Sturmian bounds for H₅⁴⁺ as a trigonal bipyramid

Nuclei 1–3 (charge 1) are at height z = 0, 2.4 from the z axis, at azimuths 0°, 120° and 240°; nucleus 4 (charge 1) is at (0,0,2.4); nucleus 5 (charge 1) is at (0,0,−2.4). They are held fixed. An electron in ℝ³, at distances r₁, …, r₅ from them, has H = −½Δ − 1/r₁ − … − 1/r₅ in atomic units. We enclose its ground energy E.

Bounds are rounded outwards (lower ones down, upper ones up), and the ratios Mv/v up for E's lower bound and down for its upper one. Gaps and percentages of −E come from the printed bounds.

The point group D₃h makes the sites within {1–3} and {4,5} equivalent. The table gives the distances Rᵢⱼ, the potential of the other charges Zⱼ, and ⟨H⟩ (rounded up) in each nucleus's own 1s orbital. Distances, overlaps and matrices are shown rounded, but used unrounded.
site | to 1 | to 2 | to 3 | to 4 | to 5 | Σ Zⱼ/Rᵢⱼ | 1s energy
1 | 0 | 4.16 | 4.16 | 3.39 | 3.39 | 1.07 | −1.56
4 | 3.39 | 3.39 | 3.39 | 0 | 4.8 | 1.09 | −1.58
Site 4 gives E ≤ −1.58, and merging all 5 units of charge gives E ≥ −12.5.

In the inner product of −½Δ + k²/2, k/rᵢ = Σₙ Pᵢₙ/n, where Pᵢₙ projects on the n² Sturmians of shell n about site i (hydrogen orbitals, all with exponent k). So H ≥ −k²/2 exactly when K = Σ ZᵢPᵢₙ/n is at most k (Birman–Schwinger). Past shell N, replacing 1/n by 1/(N+1) raises K and gives a lower bound on E, while replacing it by 0 gives an upper bound. As Σₙ Pᵢₙ = 1, either leaves a finite matrix.

For N = 1, K ≤ 2.5 + ½Σ ZᵢPᵢ₁, and that sum's nonzero eigenvalues are those of Mᵢⱼ = S(Rᵢⱼ)Zⱼ, with the overlap S(R) = (1+kR)e^(−kR). For a positive v, the top one lies between the least and greatest (Mv)ᵢ/vᵢ (Collatz–Wielandt). At k = 3.05, S(3.39) = 0.00036 and the rest are under 0.0005. With v = 1 the greatest ratio is 1.002. So K ≤ 2.5 + 1.002/2 ≤ 3.05, and E ≥ −4.65125.
For the upper bound, K ≥ Σ ZᵢPᵢ₁. At k = 1.22, S(3.39) = 0.082, S(4.16) = 0.038 and S(4.8) = 0.020. Here are M, with its columns summed over equivalent sites, and a v:
M | 1–3 | 4,5 | v | Mv/v
1 | 1.076 | 0.164 | 1 | 1.239
4 | 0.245 | 1.020 | 1 | 1.264
So K reaches 1.239 ≥ 1.22, and E ≤ −0.7442.

For N = 2, K ≤ 5/3 + Σ Zᵢ(2Pᵢ₁/3 + Pᵢ₂/6). The ground state is positive, hence symmetric, which leaves 6 functions: the 1s, the 2s and the 2p that points away from the centroid, each summed over equivalent sites and divided by the root of their number. With w = kR, overlaps along a bond are e^(−w) times −2w²/3 (1s, 2s), 1+w−2w²/3+w³/3 (2s, 2s), 2w(1+w)/3 (1s, facing 2p), w(1+w−w²)/3 (2s, facing 2p), 1+w−w³/3 (parallel 2pσ) and 1+w+w²/3 (2pπ). At k = 2.35, let G be the Gram matrix, and d be 2.35 − 5/3 divided by 2Zᵢ/3 or Zᵢ/6. Then G ≤ diag(d) proves K ≤ k.
G | 1s on 1–3 | 2s on 1–3 | 2p on 1–3 | 1s on 4,5 | 2s on 4,5 | 2p on 4,5 | d
1s on 1–3 | 1.001 | −0.007 | −0.007 | 0.008 | −0.036 | −0.028 | 1.025
2s on 1–3 | −0.007 | 1.030 | 0.027 | −0.036 | 0.114 | 0.086 | 4.1
2p on 1–3 | −0.007 | 0.027 | 1.027 | −0.028 | 0.086 | 0.080 | 4.1
1s on 4,5 | 0.008 | −0.036 | −0.028 | 1.000 | −0.001 | −0.001 | 1.025
2s on 4,5 | −0.036 | 0.114 | 0.086 | −0.001 | 1.005 | 0.005 | 4.1
2p on 4,5 | −0.028 | 0.086 | 0.080 | −0.001 | 0.005 | 1.006 | 4.1
diag(d) − G has the positive pivots 0.0238, 3.07, 3.07, 0.0217, 3.02 and 3.05, so E ≥ −2.76125.

More shells, with k tuned, give these bounds in interval arithmetic. Only functions invariant under D₃h are needed, as the ground state is positive.
N | functions | tail 5/(N+1) | lower | upper | gap/(−E) | time
1 | 2 | 5/2 | −4.51 | −0.76 | 207% | 30 ms
2 | 6 | 5/3 | −2.74 | −1.05 | 94% | 30 ms
3 | 13 | 5/4 | −2.09 | −1.42 | 37% | 20 ms
4 | 24 | 1 | −1.90 | −1.68 | 12% | 30 ms
6 | 61 | 5/7 | −1.829 | −1.780 | 2.7% | 40 ms
8 | 124 | 5/9 | −1.817 | −1.795 | 1.2% | 60 ms
12 | 353 | 5/13 | −1.8109 | −1.8048 | 0.34% | 0.2 s
16 | 765 | 5/17 | −1.8096 | −1.8066 | 0.17% | 1.1 s
20 | 1413 | 5/21 | −1.8091 | −1.8074 | 0.094% | 3.4 s
From N = 12 to 20 the gap falls like N^−2.5. The upper bound passes site 4's −1.58 by N = 4. An uncertified Ritz calculation in 251 Gaussians gives −1.8084.

A cut only misprices the weight beyond it. Here, uncertified, are the N = 20 trial state's weights ⟨Pᵢₙ⟩ in percent, the Gaussians' ⟨1/rᵢ⟩ = −∂E/∂Zᵢ, and the same derivative of the N = 2 lower bound.
site | n=1 | 2 | 3 | 4 | 5 | 6 | n>6 | ⟨1/rᵢ⟩ | at N=2
1 | 11.0 | 14.8 | 24.7 | 27.9 | 13.3 | 1.6 | 6.7 | 0.424 | 1.04
4 | 13.3 | 16.2 | 23.9 | 24.5 | 12.2 | 3.4 | 6.5 | 0.446 | 1.12
So ⟨−½Δ⟩ ≈ −1.808 + 3×0.424 + 2×0.446 ≈ 0.36. Cutting only some sites from 16 shells to 2 drops the lower bound from −1.810 to −2.241 for {1–3} (24% of −E) and −2.001 for {4,5} (11%).

Changing the charge of {1–3}, at N = 16:
charge | E
0.25 | [−0.9793, −0.9760]
0.5 | [−1.2348, −1.2319]
0.75 | [−1.5089, −1.5063]
1 | [−1.8096, −1.8066]
1.25 | [−2.1517, −2.1452]
1.5 | [−2.558, −2.540]
E is concave in it, with slope −3⟨1/r₁⟩. So the chords from 1 to 0.75 and 1.25 prove 0.39 ≤ ⟨1/r₁⟩ ≤ 0.461.